Dicke model of 10 + 10 qubits

Qubits with Pauli matrices X, Y, Z form groups of N = 10 and 10, and Σₛ sums over group s. They couple to an untruncated mode through q = a + a† and yₛ = ΣₛXᵢ/√Nₛ. In units of a's quantum,
H = a†a + 0.125Σ₁Zᵢ + 0.75Σ₂Zᵢ + 0.2qy₁ + 0.2qy₂.
Enclose the ground energy E over all spin sectors, and ⟨q²⟩.

Bounds and percentage ranges are rounded outwards (lower ends down, upper ends up), and product states' energies are rounded up. Gaps and percentage errors come from the printed numbers.

With |A|² = A†A, a†a = |a − a†|²/4 + q²/4 − 1/2, so the commuting coordinates x = (q, y₁, y₂) have the potential xᵀKx/4, with K = [1, 0.4, 0.4; 0.4, 0, 0; 0.4, 0, 0]. The qubits' splittings are Δ = 0.25, 1.5. If each group were an oscillator (Holstein–Primakoff), the squared frequencies would be the eigenvalues of diag(1, 0.25, 1.5)(K + diag(0, 0.25, 1.5)), so z³ − 3.3125z² + 2.173125z − 0.035625 = 0 and z ≈ 0.0168, 0.875, 2.42. The unrounded roots estimate E as (Σ√z − 2.75)/2 − 8.75 ≈ −8.81454. A product state with ⟨X⟩ = 0, 0, and each mode in its best Gaussian state, gives E ≤ −8.75000. Ritz's method on 3751 permutation-symmetric states about it gives E ≤ −8.81149, a gain of C ≈ 0.0615.

From below, subtract |A|²/4 for one operator A on each mode and each qubit, as if the ground state were a Gaussian in x.
For a: A = (a − a†) + 0.964q + 0.357y₁ + 0.165y₂. Its commutator leaves (0.964 − 1)/2 = −0.018.
For a qubit of group 1: A = −icY + 0.52(X − y₁/√10) + (0.173q + 0.374y₁ − 0.017y₂)/√10. Its own X has the weight 0.52 + (0.374 − 0.52)/10 = 0.5054, so c = 0.25/0.5054 ≈ 0.494658 makes the commutator supply 0.125Z. In the sum over the group, Σ(X − y/√N)² = N − y² and its cross terms cancel, so the group costs 10(c² + 0.52²)/4 ≤ 1.28772.
For a qubit of group 2: A = −icY + 1.228(X − y₂/√10) + (0.201q − 0.043y₁ + 1.216y₂)/√10. Its own X has the weight 1.228 + (1.216 − 1.228)/10 = 1.2268, so c = 1.5/1.2268 ≈ 1.222693, and the cost is 10(c² + 1.228²)/4 ≤ 7.50741.
Let W's rows be the linear forms in x that end each A. What is left of K is
K + diag(0, 0.52², 1.228²) − WᵀW = [0.000374, −0.000207, −0.000535; −0.000207, 0.001226, −0.000259; −0.000535, −0.000259, 0.001814].
That is positive semidefinite, with the nonzero pivots 3.7e-4, 0.0011, 7.7e-4, so E ≥ −0.018 − 1.28772 − 7.50741 = −8.81313.

With more digits, and with parts of W left out:
restriction | lower bound | gap/C | time
no x in the mode's A (adiabatic) | −9.251 | 7.1 | 10 ms
W diagonal | −9.310 | 8.1 | 10 ms
no q in the qubits' A | −8.846 | 0.56 | 10 ms
no y in the mode's A | −8.971 | 2.6 | 10 ms
no restriction | −8.81193 | 0.0072 | 10 ms
The oscillator estimate is too low by 4.2% to 5.0% of C.

Re-optimized squares give H + 0.01q² ≥ −8.79915 and H − 0.01q² ≥ −8.82526. Subtracting E ≤ −8.81149 and dividing shows 1.234 ≤ ⟨q²⟩ ≤ 1.377 in the ground state, where a's vacuum has 1.

With one thing changed, and C taken afresh in each row:
change | product state's ⟨X⟩ | its energy | oscillator estimate | E | gap/C
mode–qubit couplings × 0.25 | 0, 0 | −8.7500000 | −8.7530377 | [−8.7530358, −8.7530351] | 2.3e-4
× 0.5 | 0, 0 | −8.7500000 | −8.7626505 | [−8.7626048, −8.7625998] | 4.0e-4
× 0.75 | 0, 0 | −8.750000 | −8.780830 | [−8.780479, −8.780434] | 0.0015
× 1.5 | 0.846, 0.256 | −9.009 | unstable | [−9.114, −9.076] | 0.57
× 2 | 0.968, 0.541 | −10.264 | unstable | [−10.356, −10.316] | 0.77
each N × 4 | 0, 0 | −35.00000 | −35.06454 | [−35.06380, −35.06361] | 0.0030
each N × 20 | 0, 0 | −175.000000 | −175.064544 | [−175.064393, −175.064343] | 7.8e-4